Boundary terms in a cluster bound for the t–J model on the diamond lattice at n = 1/3

Spin-½ electrons move on an infinite three-dimensional lattice with sites A and B in each cell, and the operators c are projected so that no site is doubly occupied. Each cell's bonds, with the far end's cell offset in brackets, are A–B, B–A(1,0,0), B–A(0,1,0), B–A(0,0,1). Each site has four bonds.

  H = Σ_bonds [−t T_ij + J(S_i·S_j − (1/4) n_i n_j)],

with T_ij = Σ_σ (c†_iσ c_jσ + h.c.), n_i = n_i↑ + n_i↓ and S_i the spin at i. Here t = 1 and J = 0.4. There are n = 1/3 electrons per site, or 2/3 per cell, and e is the ground-state energy per site.

Take the cluster A001 B001 A002 B010 A011 B011 A101, with sites numbered 1 to 7 in that order. Sites are named by position, so B100 is site B of cell (1,0,0). Which equalities between the means of equivalent operators raise its lower bound on e most, starting from equal weights?

Bounds are rounded outwards (lower ones down, upper ones up). Gaps and percentages come from the printed numbers.

Averaging a ground state over the lattice's symmetries keeps its energy and gives equivalent terms equal means. All sites are equivalent. So if a cluster operator h has the same total coefficient, for each type of term, as one cell of H − μ Σ n_i, then 2e − (2/3)μ = ⟨h⟩, which is at least the lowest level λ of h over all sectors of particle number and Sᶻ. Each bound has its own best μ, and a cluster's means refer to a mixture of the lowest states of h with the right density. The cluster has the bonds 12 23 25 27 45 56. Equal weights give
  h = −(2/3)(T_12 + T_23 + T_25 + T_27 + T_45 + T_56) + (4/15)(S_1·S_2 + S_2·S_3 + S_2·S_5 + S_2·S_7 + S_4·S_5 + S_5·S_6) − (1/15)(n_1 n_2 + n_2 n_3 + n_2 n_5 + n_2 n_7 + n_4 n_5 + n_5 n_6) − μ[(2/7)(n_1 + n_2 + n_3 + n_4 + n_5 + n_6 + n_7)],
and e ≥ −1.2034 at μ ≈ −0.88. The largest sector has 210 states. Some of the means that should agree are (uncertified)
  T_12 0.578, T_25 0.402, T_27 0.578, T_45 0.647;
  S_1·S_2 −0.049, S_2·S_5 −0.130, S_2·S_7 −0.049, S_4·S_5 −0.020;
  n_1 n_2 0.068, n_2 n_5 0.245, n_2 n_7 0.068, n_4 n_5 0.034;
  n_1 0.260, n_2 0.526, n_4 0.257, n_5 0.513, n_7 0.260.

Upper bounds come from trial states. Uncorrelated sites, filled at random, have energy −1/45. A Fermi sea with one fixed spin direction on each site (a net spin of 0.17 per site) gives e ≤ −0.7570. Separate rods holding 3/4 of the bonds, in matrix-product states of bond dimension 50, give e ≤ −0.6823. A gap is the distance from a lower bound to −0.7570, relative to the energy −1/45 + 0.7570 ≈ 0.7348 gained over the uncorrelated sites.

If operators F and G are equivalent in the lattice, a multiple of F − G may be added to h, and the best one forces ⟨F⟩ = ⟨G⟩. Below, operators are averaged over the permutations generated by (1 3)(4 6). For the five types of operator whose means disagree most, among simple ones on up to three orbitals, imposing just the most violated relation gives
  n_2 T_45 − n_4 T_56, with mean 0.290: e ≥ −1.1593;
  n_2 − n_4, with mean 0.269: e ≥ −1.1642;
  T_45 − T_25, with mean 0.245: e ≥ −1.1832;
  n_2 n_5 − n_4 n_5, with mean 0.211: e ≥ −1.1464;
  T_46 − T_24, with mean 0.200: e ≥ −1.1877.
Each step below makes such trials and keeps the best, reoptimizing all coefficients. An arrow is a translation, and ~ another symmetry.
step | F | G | their sites | ⟨F⟩, ⟨G⟩ before | both after | lower bound | its rise as a share of the starting gap
1 | n_2 n_5 | n_4 n_5 | B001 A011 ~ B010 A011 | 0.245, 0.034 | 0.124 | −1.1464 | 13%
2 | n_2 T_45 | n_7 T_12 | B001 B010 A011 ~ A101 A001 B001 | 0.237, 0.048 | 0.173 | −1.1188 | 6.2%
3 | n_5 | n_1 | A011 → A001 | 0.405, 0.253 | 0.328 | −1.1066 | 2.7%
4 | n_2 T_17 | n_5 T_24 | B001 A001 A101 ~ A011 B001 B010 | 0.174, 0.060 | 0.086 | −1.0900 | 3.7%
5 | n_2 T_46 | n_4 T_26 | B001 B010 B011 ~ B010 B001 B011 | 0.201, 0.088 | 0.114 | −1.0806 | 2.1%
6 | T_13 | T_46 | A001 A002 ~ B010 B011 | 0.549, 0.342 | 0.408 | −1.0714 | 2.1%
7 | n_2 | n_7 | B001 ~ A101 | 0.385, 0.321 | 0.350 | −1.0673 | 0.9%
8 | n_2 | n_1 | B001 ~ A001 | 0.350, 0.318 | 0.335 | −1.0663 | 0.2%
9 | T_45 | T_27 | B010 A011 ~ B001 A101 | 0.521, 0.493 | 0.511 | −1.0659 | 0.1%
10 | n_5 | n_4 | A011 ~ B010 | 0.339, 0.319 | 0.333 | −1.0642 | 0.4%
11 | n_4 T_57 | n_7 T_24 | B010 A011 A101 ~ A101 B001 B010 | 0.113, 0.091 | 0.100 | −1.0637 | 0.1%
12 | T_17 | T_24 | A001 A101 ~ B001 B010 | 0.445, 0.418 | 0.429 | −1.0626 | 0.2%

Steps 2, 4, 5, 6, 11 and 12 bring in operators that h did not contain. Rounded to three decimals, the final certificate, at μ = −1.238, adds to h
  0.224(n_2 n_5 − n_4 n_5) + 0.738(n_2 T_45 − n_7 T_12) − 0.407(n_5 − n_1) + 0.106(n_2 T_17 − n_5 T_24) + 0.355(n_2 T_46 − n_4 T_26) + 0.117(T_13 − T_46) − 0.21(n_2 − n_7) + 0.98(n_2 − n_1) + 0.399(T_45 − T_27) + 0.51(n_5 − n_4) + 0.116(n_4 T_57 − n_7 T_24) + 0.165(T_17 − T_24).
With 0, 1, 2, … electrons the lowest levels are about 0.00, −0.93, −1.300, −1.300, −1.300, −1.261, −0.93, 1.43. The proved minimum gives e ≥ [−1.2998 − 1.238 × 2/3]/2 ≥ −1.0626.

Optimizing the weights of H's terms imposes 13 relations and gives −1.0810. Whole families, with S_ij = ½ c†_i σ c_j + h.c. (σ being the Pauli matrices), add to that:
family | more relations | lower bound | share of that gap closed
+ n_k T_ij | 43 | −1.0556 | 7.8%
+ T_ij | 6 | −1.0576 | 7.2%
+ S_k·S_ij | 43 | −1.0654 | 4.8%
+ n_k S_i·S_j | 43 | −1.0713 | 3.0%
+ n_i n_j | 6 | −1.0747 | 1.9%
+ n_k n_i n_j | 15 | −1.0787 | 0.7%
+ S_i·S_j | 6 | −1.0790 | 0.6%
+ the families on up to two orbitals together | 18 | −1.0565 | 7.6%
The single families' largest mismatches at the optimized weights are n_2 T_46 0.170 against n_4 T_26 0.095; T_46 0.547 against T_24 0.395; S_4·S_26 −0.071 against S_1·S_37 −0.112; n_1 S_3·S_5 0.000 against n_2 S_4·S_6 −0.009; n_2 n_4 0.097 against n_4 n_6 0.060; n_2 n_4 n_6 0.012 against n_1 n_3 n_7 0.000; S_1·S_5 −0.039 against S_1·S_3 −0.056.

The gap 0.2995 of the bound −1.0565 splits among the terms of H by the difference of their uncertified means:
term | coefficient per site | mean in the bound | in the best trial state | part of the gap
T_ij | −2 | 0.5061 | 0.3785 | 0.2552
S_i·S_j | 0.8 | −0.0387 | 0.0188 | 0.0460
n_i n_j | −0.2 | 0.0667 | 0.0753 | −0.0017

Result: −1.0556 ≤ e ≤ −0.7570, a gap of 41%. The lower bound comes from adding the family n_k T_ij, by a separate certificate that is not shown.